Using the spin of an open shell in a 2-RDM bound: 5 electrons in 5 orbitals of MgN at 2.50 Å

MgN, with its nuclei 2.50 Å apart along z. We keep 5 electrons in 5 localized ROHF/cc-pVDZ orbitals of the doublet, and freeze the other 14. Filled in the mean field: 1 = σ(Mg–N), 2 = px(N). Half filled: 3 = py(N). Empty: 4 = σ*(Mg–N), 5 = py(Mg).

H = Σ h_pq E_pq + ½ Σ (pq|rs)(E_pq E_rs − δ_qr E_ps), where E_pq = a_p†a_q + b_p†b_q, and a and b annihilate up and down electrons. Our bounds are for this finite model, defined by these rounded integrals, with h_pq = h_qp, (pq|rs) = (qp|rs) = (rs|pq) and all others zero. All energies are in millihartree.
h11 = −1321, h22 = −2131, h33 = −2161, h44 = −2034, h55 = −926, h14 = 408, h35 = 94
(11|11) = 285, (11|22) = 254, (11|33) = 255, (11|44) = 273, (11|55) = 250, (22|22) = 652, (22|33) = 601, (22|44) = 570, (22|55) = 183, (33|33) = 683, (33|44) = 583, (33|55) = 186, (44|44) = 617, (44|55) = 196, (55|55) = 255
(12|12) = 7, (13|13) = 7, (14|14) = 68, (15|15) = 47, (23|23) = 33, (24|24) = 30, (25|25) = 1, (34|34) = 31, (35|35) = 8, (45|45) = 10
(11|14) = 1, (11|35) = −1, (22|14) = −140, (22|35) = −45, (33|14) = −145, (33|35) = −54, (44|14) = −150, (44|35) = −43, (55|14) = 24, (55|35) = 6
(12|24) = −12, (13|15) = 6, (13|34) = −12, (13|45) = 4, (14|35) = 17, (15|34) = 1, (15|45) = 21, (23|25) = −3, (34|45) = −4

How cheaply can we narrow the window on the energy E of the lowest doublet, and how much comes from its spin alone? The variational 2-RDM (two-electron reduced density matrix) lower bound, or bootstrap, is a semidefinite program. Its unknowns are the one- and two-body moments (expectation values), and it minimizes ⟨H⟩ under conditions that the true state meets. The moments that it finds, the minimizer, need not be those of any state. They can be taken real, and averaged over spin rotations and the changes of orbitals' signs that leave H unchanged. For an open shell, averaging over rotations makes the program smaller but the bound weaker. We start with the sum rules ⟨N⟩ = 5, ⟨E_pq N⟩ = 5⟨E_pq⟩ and ⟨S²⟩ = ¾, and with ⟨O†O⟩ ≥ 0 for every O that removes two electrons (the P condition), adds two (Q) or moves one (G). Our plan from the start is to take the state with Sz = S in place of the average over rotations. In the first step we compare that with some cheap conditions, and then we set a target for the gap. At each later step we try further conditions, going on to larger ones, up to a limit, if none gains much. We shortlist them by their results, and from that list keep the cheapest that meets the target, or else the cheapest that gains at least three quarters as much as the best.

For orbital 1, say, α1 = a1†a1, β1 = b1†b1, α1′ = 1 − α1, n1 = E11, m1 = 2 − n1, q1 = n1 − 1, S1 is its spin, and z1 and s1 project on zero and single occupation. A configuration lists the number of electrons in each orbital. The upper bound comes from a truncated configuration-interaction (CI) trial state, here CI with a fixed number of electrons in each group of orbitals (2 in {1,4}, 1 in {2}, 2 in {3,5}), at −5513.37. Its main configurations, with their weights rounded down, are 11111 42.9%, 21200 27.1%, 21101 21.3%, 11210 5.8%, 01121 1.6%, 01220 0.96%. We build several such states with the help of full CI, which is affordable here, and pick one with a small error. Full CI also guides the search, by showing how much is left to gain. Numbers are computed in floating point unless they are called proved. Proved bounds are rounded outwards. Unproved energies and gains can be off by 1 in their last digit, as we round them so that they add up. Working uses the printed numbers, an expectation value given without working uses the unrounded moments, and a 0 may be a small number rounded.

Step 1. P, Q and G give −5543.94, which leaves a gap of 30.57. We show a few of the moments, rounded, in units of 10⁻³. We mostly pick ones that differ a lot from the trial state's, or that a test below depends on.
moment | meaning | trial state | minimizer
m1 | holes in σ(Mg–N) | 542 | 420
n5 | electrons in py(Mg) | 662 | 444
s2 | px(N) singly occupied | 1000 | 939
s3 | py(N) singly occupied | 659 | 736
z1 | σ(Mg–N) empty | 27 | 71
q2q3 | excess electrons in px(N) times excess electrons in py(N) | 0 | −52
E51² | a pair from σ(Mg–N) to py(Mg) | 0 | −166
Against the trial state, the minimizer changes the terms of H that move no electrons by −48.5. Among the others, it saves most on moving a pair from σ(Mg–N) to py(Mg) (−7.8), then a pair from σ(Mg–N) to σ*(Mg–N) (−4.8).

In this step we search separately for inequalities that involve the total spin, and reserve up to two numbered tests for them, even if other kinds of test promise more. To find the other numbered tests, we scan thousands of simple inequalities and equations at the minimizer, and pick a few that it breaks, favouring short ones with a large estimated gain. For contrast, we sometimes add one that it meets.

(1) Let T = S1 + S5, the spin of σ(Mg–N) and py(Mg), and R = S − T. They must couple to spin ½, so T·S = ½(S² + T² − R²) is 0 if T² = 0, and otherwise has these ranges: T² = ¾, −¼ to ¾; T² = 2, −½ to 1. So T² + 3 T·S ≥ 0.
⟨T²⟩ = ⟨¾ s1 + ¾ s5 + 2 S1·S5⟩ = ¾(278) + ¾(400) + 2(76) = 660.5
⟨T·R⟩ = ⟨S1·S2 + S1·S3 + S1·S4 + S2·S5 + S3·S5 + S4·S5⟩ = −189 + (−167) + (−180) + (−249) + (−263) + (−163) = −1211
With T·S = T² + T·R, ⟨T² + 3 T·S⟩ = ⟨4 T² + 3 T·R⟩ = 4(660.5) + 3(−1211) = −991, which is impossible. The trial state gives 237. Mixing in 991/1228 ≈ 81% of the trial state would repair it, so alone it can close at most that much of the gap.

(2) While σ(Mg–N) holds one electron, the other orbitals have spin 0 or 1, to make ½ in all. Then S1·S = ½(S² + S1² − (S − S1)²) is ¾ or −¼. So S1·S ≥ −¼ s1.
⟨S1·S⟩ = ⟨¾ s1 + S1·S2 + S1·S3 + S1·S4 + S1·S5⟩ = ¾(278) + (−189) + (−167) + (−180) + 76 = −251.5
⟨¼ s1 + S1·S⟩ = ¼(278) + (−251.5) = −182, which is impossible. The trial state gives 2.6.

(3) X = q2 + q3, the electrons in px(N) and py(N) less 2, takes integer values, so X² ≥ X.
⟨X⟩ = ⟨q2 + q3⟩ = 58 + 255 = 313
⟨X²⟩ = ⟨2 − s2 − s3 + 2 q2q3⟩ = 2000 − 939 − 736 + 2(−52) = 221
⟨½X(X − 1)⟩ = ½(221) − ½(313) = −46, which is impossible. The trial state gives 1.3.

Erdahl's T2 condition is ⟨O†O + OO†⟩ ≥ 0 for any sum O of products of a creator followed by two annihilators. The three-body terms cancel. Three sets in braces give the orbitals for each of O's three factors. Doublet or quartet limits O to that spin.
A condition's cost is its number of Lagrange multipliers: one for an equation or inequality, and r(r + 1)/2 for each spin block with r rows, which makes 1000 for P, Q and G. Its least eigenvalue is that of its matrix at the current minimizer, in the moments' units, with a row for each distinct product of operators. Its gain is the rise in the bound when we add it and solve again.
Instead of averaging over rotations, we can take the member |ψ⟩ of the multiplet with Sz = S. Its up and down moments are then separate unknowns, the sum rules say that N↑ − 3, N↓ − 2 and S₊ = Σ a_p†b_p annihilate it, and each block has one change in Sz instead of one spin.
To search for good orbitals for a type of condition, we estimate the gains of many choices, solve with up to three of the most promising, and list the best. Other candidates may just take the orbitals of a numbered test. In all we solve with 13 conditions, and list 9.
condition | cost | least eigenvalue | gain
(2) alone | 1 | – | 4.13
(3) alone | 1 | – | 1.08
(1) alone | 1 | – | 7.44
(2) for every choice of orbitals | 5 | – | 10.09
(1) for every choice of orbitals | 10 | – | 7.44
(3) for every choice of orbitals | 10 | – | 1.39
doublet T2 on {2}†{1,4}{1,3,5} | 66 | −53 | 2.13
T2 on {1,2,3,5}†{1,4}{4,5} | 484 | −39 | 3.53
P, Q and G for Sz = S | 2795 | – | 13.65
Taking Sz = S gains most in this table, but we put a low cap on the others' cost. Adding all of T1 instead, as defined below, would gain 12.03 at a cost of 875. As planned, we take Sz = S from now on, and the gap falls to 16.92. We set a target of 4.

Step 2.
moment | meaning | trial state | minimizer
m1 | holes in σ(Mg–N) | 542 | 485
n5 | electrons in py(Mg) | 662 | 543
α1 − β1 | spin density of σ(Mg–N) | −159 | −177
α2 − β2 | spin density of px(N) | 779 | 804
E51² | a pair from σ(Mg–N) to py(Mg) | 0 | −116

(4) W = 3 S1·S4 − 5 S1·S5 vanishes unless σ(Mg–N) has an unpaired electron. If only orbital 4 has one too, W ≥ −9/4, and if only 5 has, W ≥ −5/4. If both have, W is −½ in the quartet and −3 or 4 in the doublets. So W ≥ −3 s1.
⟨3 s1 + 3 S1·S4 − 5 S1·S5⟩ = 3(377) + 3(−196) − 5(93) = 78, so it holds. The trial state gives 273.

T1 is like T2, but for products of three annihilators.
(5) This tests the spins and occupations of σ(Mg–N), σ*(Mg–N) and py(Mg) with the T1 operators u = a1a4b5 and v = b1a4a5, writing (u,v) for ⟨u†v + vu†⟩.
(u,u) = ⟨α1α4β5 + α1′α4′β5′⟩ = ⟨α1′ − α1′α4 − α1′β5 + α4β5⟩ = 331 − 327 − 242 + 253 = 15
(v,v) = ⟨β1α4α5 + β1′α4′α5′⟩ = ⟨β1′ − β1′α4 − β1′α5 + α4α5⟩ = 154 − 97 − 91 + 58 = 24
(u,v) = ⟨−a1†b5†b1a5⟩ = 38
For O = u − v, (O,O) = 15 + 24 − 2(38) = −37, which is impossible. The trial state gives 8.9. So alone it can close at most 37/45.9 ≈ 81% of the gap.

Spin-resolved P, Q and G count only the part of O|ψ⟩ whose spin equals its Sz = M ≥ 0. With O′ = [S₊, O] and O″ = [S₊, O′], its squared norm is ⟨O†O⟩ − ⟨O′†O′⟩/(2M + 2) + ⟨O″†O″⟩/(2(2M + 2)(2M + 3)).
(6) O = 2 b1a5 + a1b5 leads to M = ½, and has O′ = 3 b5b1 and O″ = 0.
⟨O†O⟩ = ⟨4 α5 + β5 − 4 β1′α5 − α1′β5 − 4 a1†b5†b1a5⟩ = 4(160) + 383 − 4(91) − 242 − 4(−38) = 569
⟨O′†O′⟩ = ⟨9 β5 − 9 β1′β5⟩ = 9(383) − 9(57) = 2934
So the part with that spin has a squared norm proportional to 3⟨O†O⟩ − ⟨O′†O′⟩ = 3(569) − 2934 = −1227, which is impossible. The trial state gives 44.

(7) The spin of σ(Mg–N) can't pair fully with px(N), py(N) and σ*(Mg–N) at once. They have spin j ≤ 3/2, and its product with a spin ½ is at least −(j + 1)/2. So S1·(S2 + S3 + S4) ≥ −(5/4) s1.
⟨(5/4) s1 + S1·S2 + S1·S3 + S1·S4⟩ = (5/4)(377) + (−153) + (−159) + (−196) ≈ −37, which is impossible. The trial state gives 17.7. So alone it can close at most 37/54.7 ≈ 68% of the gap.

T2′ extends T2 by letting each of its two squares add its own single annihilators, on any of the same orbitals, to O. Braces limit O to some orbitals. We can ask that a few orbitals have a positive reduced density matrix, with only the electron numbers and spins that the other orbitals can complete. Its higher moments are new unknowns, shared with any other condition on those orbitals. The quadrupole sum rules say that all two-body operators of spin 2 have zero expectation in a doublet.
We solve with 17 conditions, and list 12. From a long list like this one we also drop some at random, but never the best of all.
condition | cost | least eigenvalue | gain
(5) alone | 1 | – | 0.53
(7) alone | 1 | – | 0.67
(6) alone | 1 | – | 1.91
(7) for every choice of orbitals | 20 | – | 0.67
quadrupole sum rules | 55 | – | 2.78
T1 on {1,4,5} | 92 | −34 | 2.61
T2′ on {3,5}†{1,4}{1,4} | 348 | −26 | 0.62
spin-resolved P | 380 | −96 | 3.31
spin-resolved Q | 380 | −96 | 3.00
T1 on {1,5}{3,5}{1,3,4} | 400 | −39 | 6.04
density matrices of {1,2,4}, {1,3,4} and {1,4,5} | 615 | – | 9.44
spin-resolved G | 1600 | −95 | 5.42
We keep the density matrices of {1,2,4}, {1,3,4} and {1,4,5}, and the gap falls to 7.48.

Step 3. The unit is now 10⁻⁴.
moment | meaning | trial state | minimizer
n5 | electrons in py(Mg) | 6619 | 5747
α4 − β4 | spin density of σ*(Mg–N) | 2559 | 2937
α5 − β5 | spin density of py(Mg) | −2128 | −2298
S4·S5 | spin correlation of σ*(Mg–N) and py(Mg) | −1812 | −1404
E51² | a pair from σ(Mg–N) to py(Mg) | 0 | −949

(8) In a doublet, the spins of σ(Mg–N) and σ*(Mg–N) are correlated equally along every axis, since 3 S1z S4z − S1·S4 has spin 2, which can't couple ½ to ½.
⟨3 S1z S4z − S1·S4⟩ = ⟨−½ α1′α4 + ½ β1′α4 + ½ α1′β4 + a1†b4†b1a4 − ½ β1′β4⟩ = −½(3062) + ½(765) + ½(404) + 1176 − ½(959) = −250, which is impossible.

(9) O = 2 α5 − β5 leads to M = ½, and has O′ = −3 a5†b5 and O″ = 0.
⟨O†O⟩ = ⟨4 α5 + β5 − 4 α5β5⟩ = 4(1724) + 4023 − 4(115) = 10459
⟨O′†O′⟩ = ⟨9 β5 − 9 α5β5⟩ = 9(4023) − 9(115) = 35172
So the part with that spin has a squared norm proportional to 3⟨O†O⟩ − ⟨O′†O′⟩ = 3(10459) − 35172 = −3795, which is impossible. The trial state gives 668. So alone it can close at most 3795/4463 ≈ 85% of the gap.

We solve with 13 conditions, and list 10.
condition | cost | least eigenvalue | gain
(9) alone | 1 | – | 0.79
quadrupole sum rules | 55 | – | 1.92
T1 on {1,3,5} | 92 | −170 | 0.51
T2 on {1,2} | 116 | 70 | 0.00
density matrix of {1,3,5} | 205 | – | 2.09
T2′ on {2}†{1}{3,5} | 216 | −190 | 0.24
spin-resolved P | 380 | −765 | 1.75
spin-resolved Q | 380 | −780 | 1.62
density matrices of {1,3,5}, {2,3,4} and {2,3,5} | 615 | – | 3.06
spin-resolved G | 1600 | −743 | 2.84
We keep the density matrices of {1,3,5}, {2,3,4} and {2,3,5}, and the gap falls to 4.42.

Step 4.
moment | meaning | trial state | minimizer
m1 | holes in σ(Mg–N) | 5419 | 4966
n5 | electrons in py(Mg) | 6619 | 6074
α3 − β3 | spin density of py(N) | 3374 | 3240
α5 − β5 | spin density of py(Mg) | −2128 | −2031
E43² | a pair from py(N) to σ*(Mg–N) | 0 | −1140
Against the trial state, the minimizer changes the terms of H that move no electrons by −11.8. Among the others, it saves most on moving a pair from py(N) to σ*(Mg–N) (−3.5), then two electrons from σ(Mg–N) and py(N) to σ*(Mg–N) and py(Mg) (−3.3), then a pair from σ(Mg–N) to py(Mg) (−3.3).

(10) This tests the amplitude for moving two electrons from σ(Mg–N) and py(Mg) to py(N) and σ*(Mg–N) with the T1 operators u = a1b4b5, v = b1b4a5, w = b3a4b4 and x = a1b1b3.
(u,u) = ⟨α1β4β5 + α1′β4′β5′⟩ = ⟨α1′ − α1′β4 − α1′β5 + β4β5⟩ = 1049
(v,v) = ⟨β1β4α5 + β1′β4′α5′⟩ = ⟨β1′ − β1′β4 − β1′α5 + β4α5⟩ = 569
(w,w) = ⟨β3α4β4 + β3′α4′β4′⟩ = ⟨1 − β3 − α4 − β4 + β3α4 + β3β4 + α4β4⟩ = 1663
(x,x) = ⟨α1β1β3 + α1′β1′β3′⟩ = ⟨β3 + α1′β1′ − α1′β3 − β1′β3⟩ = 3638
(u,v) = ⟨−a1†b5†b1a5⟩ = 593
(u,w) = ⟨a4†b3†b5a1⟩ = −499
(u,x) = ⟨b4†b5†b3b1⟩ = −902
(v,w) = ⟨−a4†b3†b1a5⟩ = 405
(v,x) = ⟨a5†b4†b3a1⟩ = −885
(w,x) = ⟨a4†b4†b1a1⟩ = −1063
For O = 5u − 5v + 3w + x, (O,O) = 25(1049) + 25(569) + 9(1663) + 3638 − 50(593) + 30(−499) + 10(−902) − 30(405) − 10(−885) + 6(−1063) = −4263, which is impossible. The trial state gives 755.

(11) In a doublet, the spins of py(N) and py(Mg) are correlated equally along every axis, since 3 S3z S5z − S3·S5 has spin 2, which can't couple ½ to ½.
⟨3 S3z S5z − S3·S5⟩ = ⟨½ α3α5 − ½ β3α5 − ½ α3β5 + a3†b5†b3a5 + ½ β3β5⟩ = ½(756) − ½(1273) − ½(3834) + 1983 + ½(222) = −81.5, which is impossible.

We solve with 12 conditions, and list 10.
condition | cost | least eigenvalue | gain
(10) with any coefficients | 10 | −75 | 0.08
quadrupole sum rules | 55 | – | 0.32
T1 on {1,2,3} | 92 | 2.5 | 0.00
T1 on {1,4}{1,4}{3,5} | 116 | −97 | 0.23
density matrix of {1,2,5} | 205 | – | 0.06
spin-resolved P | 380 | −214 | 0.21
spin-resolved Q | 380 | −234 | 0.22
T1 on {1,3}{1,4}{3,4,5} | 400 | −94 | 0.25
density matrices of {1,2,3}, {1,2,5} and {2,4,5} | 615 | – | 0.06
spin-resolved G | 1600 | −232 | 0.48
The last addition has cut the gain of spin-resolved P from 1.75 to 0.21. We keep spin-resolved G, and the gap falls to 3.94.

That meets the target. All three spin-resolved conditions and the quadrupole sum rules, in place of our additions, would leave 10.97. Leaving out each addition in turn would lose 6.17, 0.70 and 0.48. For comparison, P, Q and G for Sz = S would leave 7.97 with all of T1 at a cost of 2660, or 4.18 with all of T2′ at a cost of 36960.

For the conditions that we kept, the Lagrange multipliers write H as a constant plus terms with nonnegative expectation values (a sum-of-squares certificate, too long to print). Rounding them and the trial state, checking in exact arithmetic and rounding the result outwards proves −5517.31 ≤ E ≤ −5513.36.
Evaluating the certificate in the trial state shows where the remaining gap is, rounded so as to add up: 0.59 in P, 0.51 in Q, 0.10 in G, 1.01 in the density matrices of {1,2,4}, {1,3,4} and {1,4,5}, 0.54 in the density matrices of {1,3,5}, {2,3,4} and {2,3,5} and 1.19 in spin-resolved G. Full CI gives −5515.80, so 2.43 of the gap is the trial state's own error.